Which importance score picks the best cubic operators

Example 1: thioacetone with its S–C2–C3–H8 dihedral at 90°, in the valence orbitals of 6-31G

Thioacetone (C₃H₆S, SMILES CC(C)=S, with its heavy atoms numbered from the left), turned about its C2–C3 bond so that the dihedral S–C2–C3–H8 is 90° (from 0°). Its nuclei are fixed at these points, in Å:
C1 0.78 1.159 0.87
C2 0.115 −0.016 0.241
C3 0.116 −1.283 1.023
S −0.577 0.081 −1.225
H5 1.827 0.931 1.075
H6 0.724 2.029 0.222
H7 0.305 1.392 1.824
H8 0.995 −1.879 0.793
H9 0.1 −1.065 2.091
H10 −0.779 −1.864 0.796
We keep 24 electrons in 22 localized RHF/6-31G valence orbitals, freeze 16 core electrons and leave out everything beyond the span of the intrinsic atomic orbitals (built on a minimal ANO-RCC basis). Filled in Hartree–Fock: 1 = σ(C1–C2), 2 = σ(C1–H5), 3 = σ(C1–H6), 4 = σ(C1–H7), 5 = σ(C2–C3), 6 = σ(C2–S), 7 = π(C2–S), 8 = σ(C3–H8), 9 = σ(C3–H9), 10 = σ(C3–H10), 11 = s(S), 12 = p(S). Empty: 13 = σ*(C1–C2), 14 = σ*(C1–H5), 15 = σ*(C1–H6), 16 = σ*(C1–H7), 17 = σ*(C2–C3), 18 = σ*(C2–S), 19 = π*(C2–S), 20 = σ*(C3–H8), 21 = σ*(C3–H9), 22 = σ*(C3–H10).

H is the Hamiltonian in these orbitals, defined by its integrals rounded to doubles, and E₀ is its lowest singlet energy, in this finite basis and not the continuum. Energies are in millihartree, measured from the Hartree–Fock energy, rounded to −514.51368 hartree. Hartree–Fock means the solution that our iterations reach, which need not be the lowest. Bounds are proved, rounding errors included, and other numbers are only computed. The bounds are rounded outwards, and the windows between them come from the printed numbers. A solve can stop short of its optimum, usually by under 0.1 millihartree, so two solves of the same program can differ slightly.

A lower bound L comes from a semidefinite program that writes H − L as a sum of squares, plus terms that vanish at this electron number and spin. The P, Q and G conditions supply the squares O†O in which O is a sum of terms a_p a_q (P), of terms a†_p a†_q (Q), or of terms a†_p a_q and a constant (G). The T2′ condition supplies (C + u)†(C + u) + (C + v)(C + v)†, whose three-body parts cancel. Here C is a sum of cubic terms a†_p a_q a_r, and u and v are sums of single annihilators. We use the doublet part of T2′, in which C has spin ½ and is a sum of terms E_pq a_r, where E_pq = a†_p↑ a_q↑ + a†_p↓ a_q↓. The dual program minimizes the energy over one- and two-electron density matrices that give the vanishing terms a zero mean and no allowed square a negative one. No real state need have these relaxed density matrices. A square's mean is a quadratic form in its coefficients, so each condition says that this form's matrix has no negative eigenvalue. To write it, we normal-order the terms with respect to Hartree–Fock, and count distinct products of spin-orbital operators as orthonormal.

An upper bound comes from a trial state, for which we try two or more choices of orbitals and starting point, suggested by a rough solve with T2′, and keep the most promising. Apart from the bound, we compute the state's second-order perturbation correction, from a random sample of its terms if there are too many to sum.

A selected-CI trial state of about 2 million determinants in localized orbitals gives E₀ ≤ −237.9, and second-order perturbation theory would lower its energy by 0.39. P, Q and G give E₀ ≥ −322.9, so the window between the bounds is 85.0 wide.

The whole T2′ matrix has rows for 22³ = 10648 index triples pqr. It gives E₀ ≥ −240.4, a window of 2.5. We now start from no triples, and add them in batches. In each round every score below proposes the remaining triples that it ranks highest, we solve with each proposal, and we keep the one that gains most. The batches' sizes are drawn at random, first as 2% to 4% of all triples and then as 45% to 90% of those that we have, and rounded to one figure. We stop once we have 97% of the whole matrix's gain, or when the next batch, before rounding, would take us past 70% of its triples. The triples pqr and prq go together, with the larger of their scores. We work out the scores with energies in hartree, and add 10⁻⁷ d_p d_q d_r to break ties. Here d_p is how far the trial state's occupation of p lies from Hartree–Fock's, and Γ_ps,qr = Σ_στ ⟨a†_pσ a†_sτ a_rτ a_qσ⟩ is the two-electron density matrix.
- least change: the least of d_p, d_q and d_r.
- exchange: the exchange integral (pq|qp) times d_r.
- integrals: the sum of (pq|sr)² over s ≠ r.
- amplitudes: the sum over s of the squared first-order amplitude (pq|sr)/(|f_p − f_q| + |f_s − f_r|), with f the diagonal of the spin-averaged Fock matrix, when q and r are occupied and p and s empty or the reverse.
- relaxed Γ: the sum of Γ_ps,qr² over s in the present relaxed density matrices, for p and s different from q and r.
- discrepancy: the sum over s of the squared difference between the present relaxed Γ_ps,qr and the trial state's.
- weighted eigenvectors: the triple's diagonal element in the whole T2′ matrix at the present relaxed density matrices, times its squared coefficient in the ten lowest eigenvectors, each weighted by the size of its eigenvalue, and averaged over pqr and prq.

In order of the orbitals, d = 0.025, 0.023, 0.023, 0.023, 0.025, 0.026, 0.089, 0.023, 0.023, 0.023, 0.006, 0.003, 0.025, 0.023, 0.022, 0.023, 0.025, 0.032, 0.092, 0.023, 0.023, 0.023.

Before trying a change, we find the lowest and the fifth-lowest eigenvalue of the enlarged T2′ matrix at the present relaxed density matrices, in thousandths. A negative eigenvalue is a violation, and any above −0.05 is shown as 0. For each proposal we also give its two highest triples, and its commonest patterns. A pattern such as e†ff says that p is an empty valence orbital and q and r are filled.

Round 1, with a batch of at most 300 triples.
score | highest triples | patterns | lowest eigenvalue | fifth
least change | (19,19,19) (7,19,19) | e†fe 28%, e†ee 21%, f†fe 19% | −7.7 | −4.9
exchange | (5,19,5) (1,19,1) | f†fe 33%, f†ff 33%, e†ee 21% | −2.8 | −1.2
integrals | (3,15,15) (15,15,3) | f†fe 29%, e†fe 23%, e†ee 23% | −10.4 | −7.1
amplitudes | (7,19,19) (19,7,7) | e†ff 53%, f†ee 47% | −8.5 | −4.8
relaxed Γ | (19,7,7) (7,19,19) | e†ff 50%, f†ee 49% | −16.4 | −9.3
discrepancy | (11,19,11) (6,19,6) | e†ff 35%, f†ee 29%, f†ff 26% | −3.4 | −0.3
weighted eigenvectors | (19,7,7) (17,5,5) | e†ff 56%, f†ee 40% | −16.6 | −9.7
Gains (here and below, from the unrounded bounds), largest first: weighted eigenvectors 17.7, relaxed Γ 12.9, integrals 7.0, amplitudes 7.0, least change 2.4, exchange 0.41, discrepancy 0.20.
The best proposal makes 300 triples and gives E₀ ≥ −305.2, a window of 67.3.

Round 2, with a batch of at most 200 triples.
score | highest triples | patterns | lowest eigenvalue | fifth
least change | (7,7,7) (18,19,19) | e†fe 33%, e†ee 32%, f†fe 19% | −7.3 | −4.3
exchange | (5,19,5) (1,19,1) | f†fe 37%, f†ff 31%, e†ee 17% | −10.0 | −4.6
integrals | (15,15,3) (3,15,3) | e†ee 31%, e†fe 29%, f†fe 25% | −7.0 | −4.2
amplitudes | (1,19,13) (5,19,17) | f†ee 55%, e†ff 45% | −6.9 | −4.8
relaxed Γ | (5,19,17) (1,19,13) | f†ee 55%, e†ff 41% | −6.7 | −5.1
discrepancy | (11,19,11) (6,19,6) | f†ff 53%, e†ff 28%, f†fe 14% | −7.4 | −3.5
weighted eigenvectors | (1,19,13) (5,19,17) | f†ee 44%, e†ff 42% | −10.6 | −5.4
Gains, largest first: amplitudes 15.5, weighted eigenvectors 12.2, relaxed Γ 12.0, integrals 11.9, exchange 5.6, least change 4.7, discrepancy 3.7.
The best proposal makes 500 triples and gives E₀ ≥ −289.6, a window of 51.7.

Round 3, with a batch of at most 400 triples.
score | highest triples | patterns | lowest eigenvalue | fifth
least change | (7,7,7) (18,19,19) | f†fe 30%, e†fe 30%, e†ee 16% | −10.9 | −7.8
exchange | (5,19,5) (1,19,1) | f†ff 36%, f†fe 32%, e†fe 16% | −10.2 | −8.1
integrals | (15,15,3) (3,15,3) | f†fe 28%, f†ff 26%, e†fe 25% | −11.3 | −8.2
amplitudes | (17,5,2) (17,5,4) | f†ee 52%, e†ff 48% | −6.9 | −5.1
relaxed Γ | (2,19,15) (8,22,19) | f†ee 50%, e†ff 48% | −8.7 | −6.4
discrepancy | (11,19,11) (6,19,6) | f†ff 34%, e†ff 29%, f†ee 19% | −9.5 | −7.6
weighted eigenvectors | (7,7,7) (19,10,10) | e†ff 46%, f†ee 28% | −14.4 | −9.2
Gains, largest first: integrals 19.3, exchange 13.8, weighted eigenvectors 13.4, amplitudes 11.1, least change 10.4, relaxed Γ 10.4, discrepancy 10.2.
The best proposal makes 899 triples and gives E₀ ≥ −270.3, a window of 32.4.

Round 4, with a batch of at most 800 triples.
score | highest triples | patterns | lowest eigenvalue | fifth
least change | (7,7,7) (18,19,19) | f†fe 34%, f†ff 24%, e†fe 21% | −6.9 | −5.6
exchange | (3,7,3) (10,10,7) | f†fe 30%, e†fe 26%, f†ff 20% | −12.4 | −11.4
integrals | (18,13,6) (18,17,6) | e†fe 34%, f†fe 30%, f†ff 22% | −12.3 | −10.6
amplitudes | (17,5,2) (17,5,4) | e†ff 52%, f†ee 48% | −8.1 | −5.6
relaxed Γ | (3,18,17) (2,19,15) | f†ee 50%, e†ff 47% | −9.0 | −6.5
discrepancy | (3,18,17) (5,19,15) | e†ff 47%, f†ee 41% | −8.7 | −6.8
weighted eigenvectors | (12,17,17) (12,13,13) | e†ff 37%, f†ee 30%, e†ee 12% | −13.3 | −11.6
Gains, largest first: amplitudes 13.6, weighted eigenvectors 13.5, relaxed Γ 12.7, integrals 12.1, discrepancy 11.2, exchange 9.2, least change 7.9.
The best proposal makes 1699 triples and gives E₀ ≥ −256.7, a window of 18.8.

Round 5, with a batch of at most 2000 triples.
score | highest triples | patterns | lowest eigenvalue | fifth
least change | (7,7,7) (18,19,19) | f†fe 34%, e†fe 25%, f†ff 22% | −11.0 | −9.3
exchange | (3,7,3) (10,10,7) | f†fe 34%, e†fe 30%, f†ff 19% | −13.1 | −12.1
integrals | (18,13,6) (18,17,6) | f†fe 34%, e†fe 33%, f†ff 20% | −13.5 | −12.5
amplitudes | (13,10,7) (9,18,18) | e†ff 38%, f†ee 29%, e†fe 11% | −8.1 | −6.6
relaxed Γ | (1,21,20) (6,22,21) | e†ff 36%, f†ee 27%, f†fe 16% | −7.3 | −5.9
discrepancy | (7,12,7) (1,21,20) | e†ff 32%, f†ee 21%, f†fe 20% | −12.7 | −11.1
weighted eigenvectors | (16,16,16) (14,14,14) | e†fe 23%, f†fe 23%, e†ee 18% | −15.0 | −13.8
Gains, largest first: integrals 12.8, weighted eigenvectors 9.6, exchange 9.3, relaxed Γ 8.0, least change 7.9, discrepancy 6.6, amplitudes 6.2.
The best proposal makes 3698 triples and gives E₀ ≥ −243.9, a window of 6.0.

Round 6, with a batch of at most 2000 triples.
score | highest triples | patterns | lowest eigenvalue | fifth
least change | (7,17,13) (13,17,7) | f†fe 32%, e†fe 22%, f†ff 22% | −1.4 | −1.1
exchange | (11,19,12) (12,19,11) | e†fe 31%, f†fe 27%, e†ee 16% | −1.6 | −1.0
integrals | (3,13,5) (17,21,6) | f†fe 34%, e†fe 30%, f†ff 15% | −1.6 | −1.2
amplitudes | (13,10,7) (9,18,18) | e†ff 38%, f†ee 29%, e†fe 12% | −1.8 | −1.3
relaxed Γ | (9,20,13) (7,18,15) | e†ff 38%, f†ee 29%, f†fe 15% | −1.5 | −1.2
discrepancy | (7,18,15) (9,20,13) | e†ff 38%, f†ee 29%, f†fe 12% | −1.5 | −1.2
weighted eigenvectors | (7,6,3) (17,13,7) | f†fe 23%, e†fe 17%, e†ff 16% | −2.4 | −1.7
Gains, largest first: relaxed Γ 2.7, amplitudes 2.6, discrepancy 2.6, weighted eigenvectors 2.3, integrals 1.8, exchange 1.6, least change 1.2.
The best proposal makes 5698 triples and gives E₀ ≥ −241.3, a window of 3.4.

So 54% of the triples gain 81.6 of the possible 82.5, or 99%.

Example 2: ethylene beside the methyl cation, 2.10 Å apart (singlet), in the valence orbitals of 6-31G

The definitions and methods carry over from above, with every symbol now referring to this example.

Ethylene beside the methyl cation, stacked in parallel 2.10 Å apart (atoms 1 to 6 are the first one's). Its nuclei are fixed at these points, in Å:
C1 0 0.658 0.756
C2 0 −0.658 0.756
H3 −0.914 1.229 0.756
H4 0.914 1.229 0.756
H5 0.914 −1.229 0.756
H6 −0.914 −1.229 0.756
C7 0 0 −1.344
H8 0.612 0.917 −1.344
H9 0.489 −0.988 −1.344
H10 −1.1 0.071 −1.344
We keep 18 electrons in 19 localized RHF/6-31G valence orbitals, freeze 6 core electrons and leave out everything beyond the span of the intrinsic atomic orbitals (built on a minimal ANO-RCC basis). Filled in Hartree–Fock: 1 = σ(C1–C2), 2 = p(C1) + p(C2) − p(C7), 3 = σ(C1–H3), 4 = σ(C1–H4), 5 = σ(C2–H5), 6 = σ(C2–H6), 7 = σ(C7–H8), 8 = σ(C7–H9), 9 = σ(C7–H10). Empty: 10 = π*(C1–C2), 11 = σ*(C1–C2), 12 = p(C1) + p(C2) + p(C7), 13 = σ*(C1–H3), 14 = σ*(C1–H4), 15 = σ*(C2–H5), 16 = σ*(C2–H6), 17 = σ*(C7–H8), 18 = σ*(C7–H9), 19 = σ*(C7–H10).

Energies are in millihartree, measured from the Hartree–Fock energy, rounded to −117.27576 hartree.

A selected-CI trial state of about 1 million determinants in localized orbitals gives E₀ ≤ −216.0, and second-order perturbation theory would lower its energy by 0.21. P, Q and G give E₀ ≥ −298.2, so the window between the bounds is 82.2 wide.

The whole T2′ matrix has rows for 19³ = 6859 index triples pqr. It gives E₀ ≥ −218.3, a window of 2.3. We now start from no triples, and add them in batches.
- median change: the median of d_p, d_q and d_r.
- occupied indices: how many of p, q and r are occupied in Hartree–Fock.
- occupied annihilators: how many of q and r are occupied in Hartree–Fock.
- eigenvectors: the squared coefficient of the triple in the ten lowest eigenvectors of the whole T2′ matrix at the present relaxed density matrices, each weighted by the size of its eigenvalue, and averaged over pqr and prq.

In order of the orbitals, d = 0.020, 0.081, 0.023, 0.023, 0.023, 0.023, 0.026, 0.026, 0.025, 0.044, 0.019, 0.054, 0.021, 0.021, 0.021, 0.021, 0.023, 0.023, 0.023.

Round 1, with a batch of at most 200 triples.
score | highest triples | patterns | lowest eigenvalue | fifth
median change | (2,2,2) (2,12,2) | f†fe 26%, e†fe 26%, f†ee 13% | −8.0 | −4.7
occupied indices | (2,2,2) (2,8,2) | f†ff 100% | −0.9 | 0
occupied annihilators | (2,2,2) (12,2,2) | f†ff 62%, e†ff 38% | −0.6 | 0
exchange | (1,2,1) (4,4,2) | f†ff 35%, e†fe 25%, f†fe 21% | −3.5 | −1.8
discrepancy | (2,2,1) (2,12,10) | e†ff 36%, f†ee 32%, f†ff 18% | −10.0 | −0.6
eigenvectors | (12,2,2) (10,10,2) | f†ff 36%, e†fe 25%, e†ee 16% | −9.6 | −6.9
Gains (here and below, from the unrounded bounds), largest first: eigenvectors 6.4, discrepancy 2.2, median change 0.80, exchange 0.78, occupied indices 0.00, occupied annihilators 0.00.
The best proposal makes 199 triples and gives E₀ ≥ −291.7, a window of 75.7.

Round 2, with a batch of at most 100 triples.
score | highest triples | patterns | lowest eigenvalue | fifth
median change | (8,2,2) (7,2,2) | f†fe 38%, e†ff 22%, e†fe 18% | −7.1 | −3.4
occupied indices | (8,2,2) (7,2,2) | f†ff 100% | −3.9 | −1.3
occupied annihilators | (8,2,2) (7,2,2) | f†ff 54%, e†ff 46% | −5.2 | −1.8
exchange | (1,2,1) (11,11,2) | f†ff 33%, f†fe 32%, e†ee 18% | −7.2 | −3.4
discrepancy | (1,2,1) (8,12,10) | f†ee 42%, e†ff 32%, f†fe 14% | −12.6 | −3.8
eigenvectors | (17,17,10) (10,10,7) | e†ee 44%, f†ff 26%, f†fe 16% | −6.7 | −3.9
Gains, largest first: discrepancy 10.6, median change 4.8, eigenvectors 3.5, exchange 3.3, occupied annihilators 2.8, occupied indices 1.0.
The best proposal makes 299 triples and gives E₀ ≥ −281.1, a window of 65.1.

Round 3, with a batch of at most 200 triples.
score | highest triples | patterns | lowest eigenvalue | fifth
median change | (8,2,2) (7,2,2) | f†fe 35%, e†fe 29%, e†ff 12% | −9.7 | −5.2
occupied indices | (8,2,2) (7,2,2) | f†ff 100% | −5.2 | −3.0
occupied annihilators | (8,2,2) (7,2,2) | f†ff 60%, e†ff 40% | −4.1 | −2.4
exchange | (11,11,2) (14,14,2) | f†fe 33%, e†fe 30%, f†ff 28% | −7.1 | −5.5
discrepancy | (7,12,7) (8,12,8) | e†ff 46%, f†ff 26%, f†ee 18% | −11.9 | −6.4
eigenvectors | (17,17,10) (6,6,4) | e†ee 32%, f†ff 28%, f†fe 20% | −10.5 | −6.5
Gains, largest first: eigenvectors 11.1, median change 9.6, discrepancy 9.5, exchange 6.0, occupied indices 3.1, occupied annihilators 3.0.
The best proposal makes 499 triples and gives E₀ ≥ −270.1, a window of 54.1.

Round 4, with a batch of at most 200 triples.
score | highest triples | patterns | lowest eigenvalue | fifth
median change | (8,2,2) (7,2,2) | e†fe 30%, f†fe 25%, e†ee 17% | −8.2 | −5.1
occupied indices | (8,2,2) (7,2,2) | f†ff 100% | −3.8 | −2.2
occupied annihilators | (8,2,2) (7,2,2) | f†ff 60%, e†ff 40% | −5.6 | −1.8
exchange | (14,14,2) (15,15,2) | e†fe 38%, f†fe 37%, e†ee 17% | −4.9 | −2.2
discrepancy | (12,2,1) (3,12,10) | e†ff 60%, f†ee 32% | −7.5 | −5.1
eigenvectors | (19,19,10) (11,19,11) | f†fe 36%, e†ee 30%, f†ff 17% | −7.1 | −4.4
Gains, largest first: discrepancy 11.3, median change 8.9, eigenvectors 6.8, occupied annihilators 4.5, exchange 3.5, occupied indices 3.1.
The best proposal makes 698 triples and gives E₀ ≥ −258.8, a window of 42.8.

Round 5, with a batch of at most 500 triples.
score | highest triples | patterns | lowest eigenvalue | fifth
median change | (8,2,2) (7,2,2) | f†fe 29%, e†fe 28%, e†ee 14% | −7.8 | −5.0
occupied indices | (8,2,2) (7,2,2) | f†ff 100% | −4.2 | −3.4
occupied annihilators | (8,2,2) (7,2,2) | f†ff 55%, e†ff 45% | −6.8 | −3.5
exchange | (14,14,2) (15,15,2) | f†fe 34%, e†fe 30%, e†ee 22% | −9.5 | −4.8
discrepancy | (10,6,1) (1,12,11) | e†ff 47%, f†ee 44% | −7.3 | −5.6
eigenvectors | (9,19,9) (11,19,11) | e†fe 34%, f†fe 28%, e†ee 25% | −9.5 | −6.1
Gains, largest first: discrepancy 19.7, eigenvectors 11.8, exchange 11.4, median change 8.8, occupied annihilators 7.5, occupied indices 3.4.
The best proposal makes 1198 triples and gives E₀ ≥ −239.1, a window of 23.1.

Round 6, with a batch of at most 800 triples.
score | highest triples | patterns | lowest eigenvalue | fifth
median change | (8,2,2) (7,2,2) | f†fe 34%, e†fe 27%, f†ff 21% | −6.6 | −4.4
occupied indices | (8,2,2) (7,2,2) | f†ff 72%, f†fe 25% | −4.8 | −3.2
occupied annihilators | (8,2,2) (7,2,2) | f†ff 61%, e†ff 39% | −4.0 | −2.1
exchange | (14,14,2) (15,15,2) | e†fe 34%, f†fe 33%, e†ee 14% | −5.7 | −4.6
discrepancy | (14,5,4) (15,5,4) | e†ff 37%, f†ee 36%, f†fe 14% | −5.7 | −4.3
eigenvectors | (14,14,13) (13,14,13) | e†fe 40%, f†fe 29%, e†ee 19% | −7.7 | −6.4
Gains, largest first: exchange 11.8, eigenvectors 11.4, discrepancy 11.0, median change 7.6, occupied indices 4.3, occupied annihilators 4.3.
The best proposal makes 1997 triples and gives E₀ ≥ −227.3, a window of 11.3.

Round 7, with a batch of at most 1000 triples.
score | highest triples | patterns | lowest eigenvalue | fifth
median change | (8,2,2) (7,2,2) | f†fe 33%, e†fe 26%, f†ff 24% | −4.4 | −2.6
occupied indices | (8,2,2) (7,2,2) | f†ff 58%, f†fe 36% | −3.2 | −1.9
occupied annihilators | (8,2,2) (7,2,2) | f†ff 58%, e†ff 35% | −3.2 | −1.9
exchange | (2,10,5) (2,10,3) | e†fe 38%, f†fe 29%, e†ee 14% | −4.3 | −2.7
discrepancy | (8,19,16) (11,3,2) | f†ee 36%, e†ff 30%, f†ff 13% | −4.1 | −2.3
eigenvectors | (2,14,4) (2,16,6) | e†fe 35%, f†fe 31%, e†ee 18% | −4.8 | −3.4
Gains, largest first: eigenvectors 5.7, discrepancy 5.7, exchange 5.1, occupied annihilators 4.8, median change 4.5, occupied indices 3.3.
The best proposal makes 2997 triples and gives E₀ ≥ −221.6, a window of 5.6.

Round 8, with a batch of at most 2000 triples.
score | highest triples | patterns | lowest eigenvalue | fifth
median change | (4,12,12) (5,12,12) | e†fe 28%, f†fe 25%, e†ee 16% | −1.2 | −1.0
occupied indices | (2,8,8) (2,7,7) | f†fe 47%, f†ff 21%, e†ff 17% | −1.3 | −1.0
occupied annihilators | (2,8,8) (2,7,7) | f†fe 33%, e†fe 29%, f†ff 21% | −1.5 | −1.1
exchange | (3,11,2) (11,3,2) | e†fe 30%, f†fe 25%, e†ee 16% | −1.2 | −1.0
discrepancy | (8,19,16) (18,7,1) | f†ee 23%, f†fe 20%, e†fe 20% | −1.6 | −1.3
eigenvectors | (17,10,2) (5,12,1) | f†fe 36%, e†fe 26%, e†ee 23% | −1.4 | −1.1
Gains, largest first: discrepancy 3.1, occupied indices 2.5, occupied annihilators 2.5, exchange 2.5, median change 1.5, eigenvectors 1.4.
The best proposal makes 4997 triples and gives E₀ ≥ −218.6, a window of 2.6.

So 73% of the triples gain 79.6 of the possible 79.9, or 100%.